Energy bounds for the spin-1 Heisenberg chain with copper-mean bonds

An infinite chain has spins Sₙ of length 1 (ħ = 1). A bond of type A adds Sₙ·Sₙ₊₁ to H, and one of type B adds 0.25 Sₙ·Sₙ₊₁. The letters are those of the infinite word that A → ABB, B → A generates. Bound the ground-state energy per site, e.

Bounds are rounded outwards (lower ones down, upper ones up). Gaps come from the printed bounds.

The word begins ABBAAABBABBABBAAABBAAABB. The letter counts transform by [[1, 1], [2, 0]], with leading eigenvalue 2, so A and B have frequencies 1/2 and 1/2. Counting longer words in the substituted ones gives theirs likewise. Share each term equally among the windows of three spins that hold it. H is the sum of the windows' operators, so e is at least the mean of their lowest levels.

bonds | frequency | operator | lowest level
AA | 1/4 | 0.5 S₁·S₂ + 0.5 S₂·S₃ | −1.5
AB | 1/4 | 0.5 S₁·S₂ + 0.125 S₂·S₃ | −1.04373
BA | 1/4 | 0.125 S₁·S₂ + 0.5 S₂·S₃ | −1.04373
BB | 1/4 | 0.125 S₁·S₂ + 0.125 S₂·S₃ | −0.375

So e ≥ −0.9907.

On four spins equal shares give −1.0010. Shares may depend on the word, if they still add up along the chain. These optimized and rounded ones do better:

bonds | frequency | operator | lowest level
AAA | 1/8 | 0.25 S₁·S₂ + 0.5 S₂·S₃ + 0.25 S₃·S₄ | −1.5
AAB | 1/8 | 0.25 S₁·S₂ + 0.75 S₂·S₃ + 0.25 S₃·S₄ | −1.8962
ABB | 1/4 | 0 | 0
BAA | 1/8 | 0.25 S₁·S₂ + 0.75 S₂·S₃ + 0.25 S₃·S₄ | −1.8962
BAB | 1/8 | 0.25 S₁·S₂ + S₂·S₃ + 0.25 S₃·S₄ | −(2 + √7)/2 ≈ −2.3229
BBA | 1/4 | 0 | 0

So e ≥ −0.9520.

On five spins equal shares give −0.9577. These optimized and rounded ones do better:

bonds | frequency | operator | lowest level
AAAB | 1/8 | 0.25 S₁·S₂ + 0.5 S₂·S₃ + 0.75 S₃·S₄ + 0.25 S₄·S₅ | −2.5332
AABB | 1/8 | 0 | 0
ABBA | 1/4 | 0 | 0
BAAA | 1/8 | 0.25 S₁·S₂ + 0.75 S₂·S₃ + 0.5 S₃·S₄ + 0.25 S₄·S₅ | −2.5332
BABB | 1/8 | 0.5 S₂·S₃ + 0.25 S₃·S₄ | −(2 + √7)/4 ≈ −1.1614
BBAA | 1/8 | 0 | 0
BBAB | 1/8 | 0.25 S₂·S₃ + 0.5 S₃·S₄ | −(2 + √7)/4 ≈ −1.1614

So e ≥ −0.9237.

From above, cut the chain into blocks in symmetrized ground states, so that cut bonds average to zero. For example, open blocks have ground energies −2.000 for A, −0.500 for B, −4.646 for AAA, −3.387 for AAB, −2.570 for ABB and −2.323 for BAB. Optimized cuts give e ≤ −0.74999 for blocks of up to 2 spins, −0.856 for 4, −0.881 for 6, −0.887 for 8 and −0.891 for 10. With up to six, the main blocks are BAAAB (38% of the spins), AAA (25%) and ABBAB (19%). After 10 substitutions A and B become blocks of 1365 and 683 spins that tile the chain with the frequencies of A and B. On them, matrix-product states of bond dimension 16 have energies of at most −1241.98 and −620.99, so the mean energy over the mean length gives e ≤ −0.909.

In the optimized lower bounds below, each window may pass to the next any operator on their common spins, which can beat the shares printed above. A gap is the distance to −0.909, as a fraction of |e| ≈ 0.909.

spins | words | equal shares | gap | optimized | gap | time
3 | 4 | −0.9907 | 9.0% | −0.9907 | 9.0% | 0.3 s
4 | 6 | −1.0010 | 10% | −0.951 | 4.6% | 0.8 s
5 | 7 | −0.9577 | 5.4% | −0.922 | 1.4% | 1 s
6 | 8 | −0.961 | 5.7% | −0.921 | 1.3% | 5 s

Hence −0.921 ≤ e ≤ −0.909. The lower bound comes from the optimized windows of six spins in this table, by a separate certificate that is not printed.